Ground-state bootstrap of a chain of quartic oscillators

On the whole of ℝ³, with ħ = 1, H = ½(p_x² + p_y² + p_z²) + V and
  V = (x⁴ + y⁴ + z⁴) + 0.5(x²y² + y²z²).
Bound the ground energy E₀ on both sides.

Bounds, including derived ones, are rounded outwards (lower ones down, upper ones up). Widths and growth factors come from the printed numbers, and keep two significant digits.

Expanded, V = x⁴ + 0.5x²y² + y⁴ + 0.5y²z² + z⁴. The ground state is invariant under z → −z, y → −y, x → −x and (x, z) → (z, x). The partial derivatives of V are
  V_x = 4x³ + xy²
  V_y = x²y + 4y³ + yz²
  V_z = y²z + 4z³
Stationarity, ⟨[H, O]⟩ = 0, gives
  O = xp_x: ⟨p_x²⟩ = 4⟨x⁴⟩ + ⟨x²y²⟩
  O = yp_y: ⟨p_y²⟩ = ⟨x²y²⟩ + 4⟨y⁴⟩ + ⟨y²z²⟩
So E₀ = ⟨ε⟩, with ε = 3x⁴ + 1.5x²y² + 3y⁴ + 1.5y²z² + 3z⁴.

Every state has ⟨O†O⟩ ≥ 0, and the ground state also has ⟨O†[H, O]⟩ ≥ 0, as O cannot lower its energy. For O = ∂_x + W, with a polynomial W, these are ⟨P⟩ ≥ 0 and ⟨N⟩ ≥ 0, where
  P = xV_x + W² − W_x, N = ½V_xx − 2WV_x + 0.5|∇W|², and likewise in the other variables.

From below:
  O = ∂_x + 1.4x: P₁ = 4x⁴ + x²y² + 1.96x² − 1.4
  O = ∂_y + 1.5y: P₂ = x²y² + 4y⁴ + y²z² + 2.25y² − 1.5
  O = ∂_z + 1.4z: P₃ = y²z² + 4z⁴ + 1.96z² − 1.4
  ε − 0.5P₁ − 0.5P₂ − 0.5P₃ = x⁴ + 0.5x²y² + y⁴ + 0.5y²z² + z⁴ − 0.98x² − 1.125y² − 0.98z² + 2.15
This equals 1.54 + vᵀGv, where the positive pivots of G's Gaussian elimination show that it is a sum of squares:
  v = (z², y², x², 1), G = [1, 0.25, 0, −0.49; 0.25, 1, 0.25, −0.5625; 0, 0.25, 1, −0.49; −0.49, −0.5625, −0.49, 0.61], pivots ≈ 1.0, 0.94, 0.93, 0.015
Hence E₀ ≥ 1.54.

From above:
  O = ∂_x + 2.6x: N₄ = −20.8x⁴ − 5.2x²y² + 6x² + 0.5y² + 3.38
  O = ∂_y + 2.5y: N₅ = −5x²y² − 20y⁴ − 5y²z² + 0.5x² + 6y² + 0.5z² + 3.125
  O = ∂_z + 2.6z: N₆ = −5.2y²z² − 20.8z⁴ + 0.5y² + 6z² + 3.38
  −ε − 0.2N₄ − 0.2N₅ − 0.2N₆ = 1.16x⁴ + 0.54x²y² + y⁴ + 0.54y²z² + 1.16z⁴ − 1.3x² − 1.4y² − 1.3z² − 1.977
This equals −2.9 + vᵀGv:
  v = (z², y², x², 1), G = [1.16, 0.27, 0, −0.65; 0.27, 1, 0.27, −0.7; 0, 0.27, 1.16, −0.65; −0.65, −0.7, −0.65, 0.923], pivots ≈ 1.2, 0.94, 1.1, 0.014
Hence E₀ ≤ 2.9.

Give weight 1 to x, y and z and weight 2 to each momentum. Both conditions, for all O up to a total weight, and stationarity, for products of two such O, form a semidefinite program in the moments. Its least and greatest ⟨H⟩ bound E₀, and its duals are checked exactly. The width between the bounds is relative to the zero-point energy, E₀ − min V ≈ 2.08.

constraints | free moments | lower | upper | width | seconds
⟨V⟩ with position moments only | 6 | 0 | none | — | 0.04
weight 2, without ⟨O†[H, O]⟩ ≥ 0 | 6 | 1.55 | none | — | 0.05
weight 2 (13 operators) | 6 | 1.55 | 2.88 | 0.64 | 0.08
weight 3 (32 operators) | 14 | 2.0767 | 2.142 | 0.031 | 0.2
weight 4 (71 operators) | 27 | 2.081613 | 2.08261 | 4.8×10⁻⁴ | 0.4
weight 5 (140 operators) | 49 | 2.08163818 | 2.0816395 | 6.3×10⁻⁷ | 1
weight 6 (259 operators) | 81 | 2.08163826 | 2.08163828 | 9.6×10⁻⁹ | 5

Trial states give E₀ ≤ 2.08260 (Hartree product) and E₀ ≤ 2.08163827 (24 oscillator states a variable). The bootstrap's upper bound passes the first at weight 5.

With constraints left out at weight 4, each bound's distance from the opposite end of the best interval, [2.08163826, 2.08163827], grows by the factor in brackets:

restriction | lower | upper
no O above weight 2 mixes variables | 2.0777 (×160) | 2.095 (×14)
no O above weight 2 mixes three variables | 2.081613 (×1.0) | 2.08262 (×1.0)
⟨O†O⟩ only without momenta | 1.61 (×19000) | 2.22 (×140)
⟨O†[H, O]⟩ ≥ 0 only to weight 3, stationarity kept | 2.0767 (×200) | 2.142 (×62)
⟨O†O⟩ only to weight 3 | 2.0768 (×190) | 2.100 (×19)

The same constraints bound other means. The further columns are uncertified.

mean of | certified at weight 4 | a loose optimum at weight 2, without ⟨O†[H, O]⟩ ≥ 0 | Hartree product state
x² | [0.27794, 0.27866] | 0.37 | 0.28
y² | [0.26943, 0.27004] | 0.34 | 0.27
x²y² | [0.07298, 0.07352] | 0.13 | 0.075
x²z² | [0.07720, 0.07790] | 0.14 | 0.077
x⁴ | [0.21066, 0.21090] | 0.14 | 0.21
p_x² | [0.91608, 0.91666] | 0.68 | 0.92

The covariance of x² and y² is in [−0.00227, −0.00136], so they are anticorrelated. O = x − 0.08x³ − 0.02xy² has zero mean, ⟨O[H, O]⟩ ≤ 0.4345 and ⟨O²⟩ ≥ 0.243, so E₁ − E₀ ≤ 1.789 (diagonalization gives 1.781). The variance of y is at least 0.269, so the dipole sum rule makes its polarizability at least 4 × 0.269² ≥ 0.289.